H₄³⁺ as an irregular planar cluster: a lower bound from the local energy, built term by term

An electron moves around these fixed nuclei, with positions (x, y, z) in bohr:
  1: charge 1 at (−3.3, 0, 0)
  2: charge 1 at (0.5, −2.1, 0)
  3: charge 1 at (−0.8, 1.6, 0)
  4: charge 1 at (3.5, 0.6, 0)
E is the ground-state energy. In atomic units, without the constant repulsion between the nuclei, H = −∇²/2 + V, where V is the sum over the nuclei of −(charge)/(distance from the nucleus). Write Δ for ∇².
A variational calculation with many Gaussians gives E ≈ −1.3891 (computed). The task is to prove a lower bound without a basis set.

Terms that are alike share a coefficient, and are written as sums:
  Σ is over all the nuclei
  Σ_A is over nucleus 1
  Σ_B is over nucleus 2
  Σ_C is over nucleus 3
  Σ_D is over nucleus 4
  Σ_K is over the pair (1, 3), 3.0 apart
  Σ_L is over the pair (2, 3), 3.9 apart
  Σ_M is over the pair (2, 4), 4.0 apart
  Σ_N is over the pair (1, 2), 4.3 apart
  Σ_O is over the pair (3, 4), 4.4 apart
  Σ_T is over the triple (1, 2, 3)
  Σ_U is over the triple (2, 3, 4)
Inside a sum, a, b and d are the electron's distances from the first, second and third nucleus. So |∇a| = 1 and Δa = 2/a, and c = ∇a·∇b is the cosine of the angle between the directions to the two nuclei. Also r² = x² + y² + z².

The local energy of φ = exp(−S) is
  W = Hφ/φ = V + ΔS/2 − |∇S|²/2.
For any state ψ, integration by parts gives ⟨ψ|H − W|ψ⟩ = ∫|∇ψ − ψ∇φ/φ|²/2 ≥ 0, so E ≥ inf W (Barta's inequality). Here S must be finite inside the region. It may have cusps, but no kink across a surface, which would add a delta function to W. W is concave in the coefficients of S, so optimizing them is a convex problem with one constraint for each configuration, and only a few constraints are active. Adding a multiple of f to S changes W at the rate Δf/2 − ∇S·∇f. It can raise the best bound by at most its coefficient times the sum of these rates, weighted by the active constraints' Lagrange multipliers. Limits are for ε → 0⁺. Where W diverges, the constraint is that its leading coefficient is not negative, and the rates are those of that coefficient. The rates use the printed coefficients. Multipliers and optimized values are only computed. The multipliers add up to 1, apart from those where W diverges, and negligible ones are left out. “Proved” means that W ≥ the bound was verified for all configurations by interval arithmetic on boxes, with 1/r as a coordinate far away, and with each pole bounded through its coefficient. Proved bounds are rounded down, and the gaps and their percentages come from the bounds and E as printed.

Start with S = α Σ_A(a) + β Σ_B(a) + γ Σ_C(a) + δ Σ_D(a), a product of orbitals on all the nuclei. W's poles at the nuclei must not be negative, so α ≥ 1, β ≥ 1, γ ≥ 1 and δ ≥ 1. But far away all the ∇a are parallel, so |∇S|² tends to at least 16, and the best bound is only −8. S needs each cusp only near its own nucleus.

Each new term comes from a scan of simple ones, with additive constants sized from the variational calculation. Every candidate in turn is added, with all the coefficients roughly optimized, and one is picked by how close its bound comes to the computed E, with a penalty for a long formula. The other candidates shown are sampled afterwards, favouring those that gain, but leaving out any that beat it or nearly tie. Pairs of the candidates shown are tried too, though some may be skipped. A pair is kept only if it looks clearly better than those tried that include the term picked and have no tiny coefficient. The search also tries dropping a term that it added earlier. These tries are reported only when they are adopted.

Round 1. About 350 candidates are tried for a term ηf, including these:
  f = ln(Σ_A(exp(−1.2a)) + 2 Σ_B(exp(−1.2a)) + Σ_C(exp(−1.2a)) + Σ_D(exp(−1.2a))).
  f = Σ_L(ln(a + b)), Δf = Σ_L(2/(a(a + b)) + 2/(b(a + b)) − 2(1 + c)/(a + b)²).
  f = ln(Σ(exp(−0.8a))), for which, with m for the sum, ∇m = Σ((−0.8 exp(−0.8a))∇a), Δm = Σ((0.64 − 1.6/a) exp(−0.8a)) and Δf = Δm/m − |∇m|²/m².
  f = Σ_K(a/(a + b)), Δf = Σ_K(2/(a(a + b)) − 2(2 + c)/(a + b)² − 2a/(b(a + b)²) + 4a(1 + c)/(a + b)³).
With all the coefficients optimized again:
  f | best η | bound
  ln(Σ_A(exp(−1.2a)) + 2 Σ_B(exp(−1.2a)) + Σ_C(exp(−1.2a)) + Σ_D(exp(−1.2a))) | −0.76 | −1.52
  Σ_L(ln(a + b)) | 3.9 | −5.22
  ln(Σ(exp(−0.8a))) | −1.3 | −1.46
  Σ_K(a/(a + b)) | no gain (meaning under about 1% of what is left to gain)
Keep ln(Σ(exp(−0.8a))), so that S = α Σ_A(a) + β Σ_B(a) + γ Σ_C(a) + δ Σ_D(a) + η ln(Σ(exp(−0.8a))).
With η = −1.32, δ = 0.03, γ = 0.14, β = 0.07 and α = 0.07, E ≥ −1.459 is proved, which leaves a gap of 0.070 to the computed E.
At the optimum, the active constraints are:
  (1) (−0.8, 0.5, 1), 1.5 from nucleus 3: multiplier 0.68
  (2) (−0.84, 2.27, 0), 0.67 from nucleus 3: multiplier 0.27
  (3) (−3.47, −0.03, 0), 0.17 from nucleus 1: multiplier 0.03
  (4) (0.75, −2.45, 0), 0.43 from nucleus 2: multiplier 0.02

Round 2. About 340 candidates are tried for a term ζf, including these:
  f = ln(Σ_A(exp(−a)) + Σ_B(exp(−a)) + 0.5 Σ_C(exp(−a)) + Σ_D(exp(−a))).
  f = ln(Σ_A(exp(−1.2a)) + Σ_B(exp(−1.2a)) + 0.5 Σ_C(exp(−1.2a)) + Σ_D(exp(−1.2a))).
  f = ln(Σ_A(exp(−a)) + Σ_B(exp(−a)) + 1.5 Σ_C(exp(−a)) + Σ_D(exp(−a))).
  f = Σ_N((a − b)³), Δf = Σ_N(−6a²/b + 30a + 6b²/a − 30b − 12ac + 12bc).
The rates are left out, because not all their weighted sums are reliable.
With all the coefficients optimized again:
  f | best ζ | bound
  ln(Σ_A(exp(−a)) + Σ_B(exp(−a)) + 0.5 Σ_C(exp(−a)) + Σ_D(exp(−a))) | 0.56 | −1.437
  ln(Σ_A(exp(−1.2a)) + Σ_B(exp(−1.2a)) + 0.5 Σ_C(exp(−1.2a)) + Σ_D(exp(−1.2a))) | 0.42 | −1.444
  ln(Σ_A(exp(−a)) + Σ_B(exp(−a)) + 1.5 Σ_C(exp(−a)) + Σ_D(exp(−a))) | −0.31 | −1.452
  Σ_N((a − b)³) | no gain
Keep ln(Σ_A(exp(−a)) + Σ_B(exp(−a)) + 0.5 Σ_C(exp(−a)) + Σ_D(exp(−a))), so that S = α Σ_A(a) + β Σ_B(a) + γ Σ_C(a) + δ Σ_D(a) + η ln(Σ(exp(−0.8a))) + ζ ln(Σ_A(exp(−a)) + Σ_B(exp(−a)) + 0.5 Σ_C(exp(−a)) + Σ_D(exp(−a))).
With ζ = 0.6, η = −2.15, δ = 0.02, γ = 0.09, β = 0.058 and α = 0.061, E ≥ −1.438 is proved, which leaves a gap of 0.049.
At the optimum, the active constraints are:
  (1) (−1.65, 0.23, 0.78), 1.8 from nuclei 1 and 3: multiplier 0.618
  (2) (−0.65, 2.29, 0), 0.71 from nucleus 3: multiplier 0.29
  (3) (0.9, −2.45, 0), 0.53 from nucleus 2: multiplier 0.09
  (4) (−3.5, 0, 0), 0.20 from nucleus 1: multiplier 0.002

Round 3. About 330 candidates are tried for a term κf, including these:
  f = Σ_N(ln(0.5 + (a − b)²)), Δf = Σ_N(4(a − b)/(a(0.5 + (a − b)²)) − 4(a − b)/(b(0.5 + (a − b)²)) + 4(1 − c)/(0.5 + (a − b)²) + 8(a − b)²(c − 1)/(0.5 + (a − b)²)²).
  f = Σ_O(1/(a + b)), Δf = Σ_O(−2/(a(a + b)²) − 2/(b(a + b)²) + 4(1 + c)/(a + b)³).
  f = ln(Σ(1/(5 + a))), for which, with m for the sum, ∇m = Σ((−1/(5 + a)²)∇a), Δm = Σ(2/(5 + a)³ − 2/(a(5 + a)²)) and Δf = Δm/m − |∇m|²/m².
  f = Σ_T(ln(a² + b² + d²)).
  f = Σ_B(a²/(0.5 + a)), Δf = Σ_B(6/(0.5 + a) − 6a/(0.5 + a)² + 2a²/(0.5 + a)³).
  f = Σ_L(1/(5 + ab)), Δf = Σ_L(−2a/(b(5 + ab)²) − 2b/(a(5 + ab)²) − 2c/(5 + ab)² + 2a²/(5 + ab)³ + 2b²/(5 + ab)³ + 4abc/(5 + ab)³).
  f = Σ_M((a − b)⁴), Δf = Σ_M(8(a − b)³/a − 8(a − b)³/b + 24(1 − c)(a − b)²).
With all the coefficients optimized again:
  f | rates at (1), (2), (3), (4) | weighted sum | best κ | bound
  Σ_N(ln(0.5 + (a − b)²)) | −0.82, −0.53, −0.73, −2.1 | −0.73 | −0.0014 | −1.436
  Σ_O(1/(a + b)) | 0.0086, 0.011, 0.017, 0.023 | 0.010 | 0.72 | −1.432
  ln(Σ(1/(5 + a))) | −0.014, 0.042, 0.010, −0.20 | 0.0040 | 2.4 | −1.428
  Σ_T(ln(a² + b² + d²)) | 0.35, −0.40, −0.42, −0.40 | 0.062 | 0.081 | −1.434
  Σ_B(a²/(0.5 + a)) | 0.324, −0.894, 0.721, −0.893 | 0.0041 | no gain
  Σ_L(1/(5 + ab)) | 0.0045, 0.034, 0.00027, 0.023 | 0.013 | 0.27 | −1.434
  Σ_M((a − b)⁴) | 6.6, 0.015, 50, −4.6 | 8.6 | no gain
Keep ln(Σ(1/(5 + a))), so that S = α Σ_A(a) + β Σ_B(a) + γ Σ_C(a) + δ Σ_D(a) + η ln(Σ(exp(−0.8a))) + ζ ln(Σ_A(exp(−a)) + Σ_B(exp(−a)) + 0.5 Σ_C(exp(−a)) + Σ_D(exp(−a))) + κ ln(Σ(1/(5 + a))).
With κ = 2.4, ζ = 0.6, η = −2.3, δ = 0.08, γ = 0.13, β = 0.107 and α = 0.134, E ≥ −1.43 is proved, which leaves a gap of 0.041.
At the optimum, the active constraints are:
  (1) (−1.69, 0.28, 0.96), 1.9 from nuclei 1 and 3: multiplier 0.533
  (2) (−0.67, 2.36, 0), 0.77 from nucleus 3: multiplier 0.31
  (3) (0.2, −0.2, 0.6), 2.0 from nucleus 2: multiplier 0.15
  (4) (1/ε, 0, 0.1/ε), far away: multiplier 0.007
  (5) (0.5 + ε, −2.1, 0), on nucleus 2: εW → β − 0.718η − 0.961ζ − 0.0755κ − 1 (to three digits), multiplier 0.11
  (6) (ε − 3.3, 0, 0), on nucleus 1: εW → α − 0.709η − 0.962ζ − 0.0774κ − 1 (to three digits), multiplier 0.052

Round 4. About 320 candidates are tried for a term νf, including these:
  f = Σ_U(abd/(a + b + d)²).
  f = ln(Σ_A(exp(−0.5a)) + Σ_B(exp(−0.5a)) + Σ_C(exp(−0.5a)) + 0.5 Σ_D(exp(−0.5a))).
  f = y²/√(5 + r²), Δf = −7y²/((5 + r²)√(5 + r²)) + 3r²y²/((5 + r²)²√(5 + r²)) + 2/√(5 + r²).
  f = ln(Σ_A(exp(−a)) + Σ_B(exp(−a)) + Σ_C(exp(−a)) + 2 Σ_D(exp(−a))).
  f = Σ_O(ln(a² + b²)), Δf = Σ_O(12/(a² + b²) − 4a²/(a² + b²)² − 4b²/(a² + b²)² − 8abc/(a² + b²)²).
The rates are left out, because not all their weighted sums are reliable.
With all the coefficients optimized again:
  f | best ν | bound
  Σ_U(abd/(a + b + d)²) | no gain
  ln(Σ_A(exp(−0.5a)) + Σ_B(exp(−0.5a)) + Σ_C(exp(−0.5a)) + 0.5 Σ_D(exp(−0.5a))) | −1.3 | −1.420
  y²/√(5 + r²) | −0.0081 | −1.427
  ln(Σ_A(exp(−a)) + Σ_B(exp(−a)) + Σ_C(exp(−a)) + 2 Σ_D(exp(−a))) | 0.49 | −1.417
  Σ_O(ln(a² + b²)) | no gain
Keep ln(Σ_A(exp(−a)) + Σ_B(exp(−a)) + Σ_C(exp(−a)) + 2 Σ_D(exp(−a))), so that S = α Σ_A(a) + β Σ_B(a) + γ Σ_C(a) + δ Σ_D(a) + η ln(Σ(exp(−0.8a))) + ζ ln(Σ_A(exp(−a)) + Σ_B(exp(−a)) + 0.5 Σ_C(exp(−a)) + Σ_D(exp(−a))) + κ ln(Σ(1/(5 + a))) + ν ln(Σ_A(exp(−a)) + Σ_B(exp(−a)) + Σ_C(exp(−a)) + 2 Σ_D(exp(−a))).
With ν = 0.5, κ = 2.5, ζ = 0.58, η = −2.97, δ = 0.083, γ = 0.108, β = 0.082 and α = 0.115, E ≥ −1.419 is proved, which leaves a gap of 0.030.

So far, S = 0.115 Σ_A(a) + 0.082 Σ_B(a) + 0.108 Σ_C(a) + 0.083 Σ_D(a) − 2.97 ln(Σ(exp(−0.8a))) + 0.58 ln(Σ_A(exp(−a)) + Σ_B(exp(−a)) + 0.5 Σ_C(exp(−a)) + Σ_D(exp(−a))) + 2.5 ln(Σ(1/(5 + a))) + 0.5 ln(Σ_A(exp(−a)) + Σ_B(exp(−a)) + Σ_C(exp(−a)) + 2 Σ_D(exp(−a)))
gives E ≥ −1.419. The gap is 2.2% of the binding energy, −E.

The search went further. Those steps are left out, as each gained little or was not proved, but they did lead to a better bound. The best one proved is E ≥ −1.415, which leaves a gap of 0.026, and comes from
  S = 0.103 Σ_A(a) + 0.0982 Σ_B(a) + 0.125 Σ_C(a) + 0.075 Σ_D(a) − 2.974 ln(Σ(exp(−0.8a))) + 0.6 ln(Σ_A(exp(−a)) + Σ_B(exp(−a)) + 0.5 Σ_C(exp(−a)) + Σ_D(exp(−a))) + 2.1 ln(Σ(1/(5 + a))) + 0.5 ln(Σ_A(exp(−a)) + Σ_B(exp(−a)) + Σ_C(exp(−a)) + 2 Σ_D(exp(−a))) − 0.12 Σ_L(ln(a + b)).